Weighted clusters for the spin-1/2 Heisenberg model on the pendant-spin NiAs net, J = (1, 1, 1)

Spins 1/2 sit on the infinite NiAs net with one extra site hanging from every site. Its 3D cell has eight sites (A1, A2, B1, B2, C1, C2, D1, D2), and B1(−1,0,0) is B1 shifted by (−1,0,0) cells. Each cell's 16 bonds form three symmetry classes:
class 1, J₁ = 1: A1–B1, A1–B1(−1,0,0), A1–B1(0,1,0), A1–B2, A1–B2(1,0,0), A1–B2(0,−1,0), A2–B1, A2–B1(−1,0,0), A2–B1(0,1,0), A2–B2(0,0,1), A2–B2(1,0,1), A2–B2(0,−1,1) (making a connected net)
class 2, J₂ = 1: A1–C2, A2–C1 (to the pendant sites, making dimers)
class 3, J₃ = 1: B1–D2, B2–D1 (to the pendant sites, making dimers)
H = Σ J Sᵢ·Sⱼ counts each bond once, with ħ = 1. Bound the ground-state energy per site, e.

Bounds are rounded outwards (lower ones down, upper ones up), and a tiny safety margin can shift even round values. Gaps and percentages come from the printed numbers.

Let c₁, c₂, c₃ be the means of ⟨S·S⟩ over each class. Then e = 1.5 c₁ + 0.25 c₂ + 0.25 c₃. Adding angular momenta shows 3c₁ + c₂ ≥ −3/2 on a four-arm star (A1, B1, B2, C2, B1(−1,0,0)) and 3c₁ + c₃ ≥ −3/2 on a four-arm star (B1, A1, A2, D2, A1(1,0,0)). Multiplying by 0.25 and 0.25 and summing gives e ≥ −0.7500.

Any state bounds e from above. These repeat a unit along the given cell vectors, perhaps with commuting or disjoint gates on top, so that interval arithmetic can evaluate them on the infinite lattice.
optimized unit | repeated by | e ≤
eight unentangled spins | (1,0,0) (0,1,0) (0,0,1) | −0.5 + 10⁻⁶
eight spins with 16 commuting gates exp(−iθSᶻSᶻ), one a bond, in local axes | (1,0,0) (0,1,0) (0,0,1) | −0.5952
one 16-site cluster | (1,2,0) (1,0,0) (0,0,1) | −0.5669
one 16-site cluster joined by two 4-site gates | (1,2,0) (1,0,0) (0,0,1) | −0.5866

For Anderson's cluster bound, spread one cell's total couplings, 12 for c₁, 2 for c₂ and 2 for c₃, over the matching terms in a cluster, to make an operator W. Averaged over its symmetry copies, ⟨W⟩ = 8e in the ground state, so e ≥ λ/8 for its lowest eigenvalue λ. The weights can be tuned, and other terms added with weights that cancel over equivalent places, since neither changes that average. These are six of 33 clusters tried with tuned weights, each the best trade-off of bound and simplicity in its size range, except IV, picked as a weaker contrast:
I, a class-1 bond with three of its twelve neighbours: A1, B1, A2, C2, D2
II, a class-1 bond with six of its twelve neighbours: A1, B1, C2, B2(1,0,0), B2(0,−1,0), A1(1,0,0), A1(0,−1,0), D2
III, a class-1 bond with nine of its twelve neighbours: A1, B1, A2, C2, D2, B1(−1,0,0), B1(0,1,0), B2(1,0,0), B2(0,−1,0), A1(1,0,0), A1(0,−1,0)
IV, a class-1 hexagon with four of its 25 neighbours and one further site: A1, B1, A1(1,0,0), B1(1,1,0), A1(1,1,0), B1(0,1,0), B2(1,0,0), D1(1,0,0), C2, C2(1,0,0), C2(1,1,0)
V, a class-1 bond with eleven of its twelve neighbours: A1, B1, A2, C2, D2, B1(−1,0,0), B1(0,1,0), B2(1,0,0), B2(0,−1,0), A1(1,0,0), A1(0,−1,0), A2(1,0,0), A2(0,−1,0)
VI, A1 with its seven neighbours and eight further sites: A1, C2, B1, B2, B1(−1,0,0), B1(0,1,0), B2(1,0,0), B2(0,−1,0), A2, A2(0,0,−1), D1, D2, D1(1,0,0), D1(0,−1,0), D2(−1,0,0), D2(0,1,0)

The table has certified lower bounds on e, with the number of free weights in brackets. The gap is from a row's best bound to the best trial state's energy, relative to that energy's magnitude, 0.5952.
cluster | sites | bonds by class | equal weights | tuned weights | added pair terms | added four-site terms | gap | seconds
I | 5 | 2+1+1 | −0.9088 | −0.8980 (1) | −0.8953 (2) | −0.8953 (3) | 50% | <0.1
II | 8 | 7+1+1 | −0.8321 | −0.7501 (3) | −0.7501 (6) | −0.7501 (28) | 26% | 0.3
III | 11 | 12+1+1 | −0.7862 | −0.6853 (6) | −0.6811 (15) | −0.6807 (119) | 14% | 38
IV | 11 | 9+3+1 | −0.7580 | −0.7216 (1) | −0.7123 (2) | −0.7118 (10) | 20% | 0.4
V | 13 | 14+1+1 | −0.7562 | −0.6642 (7) | −0.6574 (25) | not run | 10% | 2
VI | 16 | 12+1+6 | −0.7165 | −0.6571 (1) | −0.6559 (2) | not run | 10% | 21
On VI, tuned weights close 49% of the gap from −0.7165 and added pair terms 0.99%.

Number the sites of VI from 1 to 16. Each row's terms share its weight evenly.
for | terms | equal weight | mean in a ground state of that W | tuned weight
c₁ | 1–3, 1–4, 1–5, 1–6, 1–7, 1–8 | 6 | −0.253 | 11.3
c₁ | 3–9, 4–10, 5–9, 6–9, 7–10, 8–10 | 6 | −0.400 | 0.7
c₂ | 1–2 | 2 | −0.486 | 2
c₃ | 3–12, 4–11, 5–15, 6–16, 7–13, 8–14 | 2 | −0.420 | 2
Equal weights let c₁ be −0.400 on 3–9 but −0.253 on the equivalent 1–3. Tuning gives these two terms the weights 0.12 and 1.9, and both means become −0.305 in a mixture of the tuned W's lowest states. For total Sᶻ = 0, 1, 2, 3, 4, W's lowest levels are −5.2565, −5.2565, −5.1211, −4.9224, −4.6677, and no other sector goes below the least of them. With these rounded weights, interval Cholesky factorization proves W ≥ −5.2565, so e ≥ −0.6571.

That optimum still tells apart operators that the lattice makes equivalent. Added terms equalize the set below.
added terms | mean beforehand | weight
S·S on 1–11, 1–12, 1–13, 1–14, 1–15, 1–16 | 0.225 | −0.81
S·S on 9–12, 9–15, 9–16, 10–11, 10–13, 10–14 | 0.240 | 0.81
The four earlier weights are now 10.97, 1.03, 2, 2. With this rounding, W ≥ −5.2476, so e ≥ −0.6560, a gain of 0.0011. The table's −0.6559 comes from a separate certificate, with the weights tuned to seven decimals.

The best lower bound is the table's entry for VI with added pair terms, whose certificate isn't printed. So −0.6559 ≤ e ≤ −0.5952, which is 0.0952 to 0.1559 below the unentangled state's −0.5. Quantum Monte Carlo on 1152 sites at temperature 1/40 gives an uncertified −0.6033 ± 0.0001, 87% of the way from the lower bound to the upper.
uncertified mean | optimum of cluster VI | best trial state | difference × coefficient in e
c₁ | −0.3045 | −0.2690 | 0.0533
c₂ | −0.3467 | −0.3836 | −0.0092
c₃ | −0.4498 | −0.3836 | 0.0166
The last column adds up to 0.0607, which is cluster VI's gap.

Retuning cluster V, without added terms, at other values of J₂ gives these bounds, beside its uncertified means:
J₂ | e ≥ | c₁ | c₂ | c₃
0.25 | −0.5853 | −0.32 | −0.39 | −0.34
0.5 | −0.6103 | −0.31 | −0.41 | −0.36
0.75 | −0.6367 | −0.31 | −0.43 | −0.38
1.25 | −0.6929 | −0.29 | −0.47 | −0.43
1.5 | −0.7227 | −0.29 | −0.49 | −0.45
2 | −0.7856 | −0.27 | −0.52 | −0.49
Used as a trial state at another J₂, the original ground state has energy e + (0.25 c₂)(J₂ − 1), which can't be below that row's bound. Since e ≤ −0.5952, J₂ = 0.25 gives c₂ ≤ (−0.5853 + 0.5952)/(−0.1875) ≤ −0.052.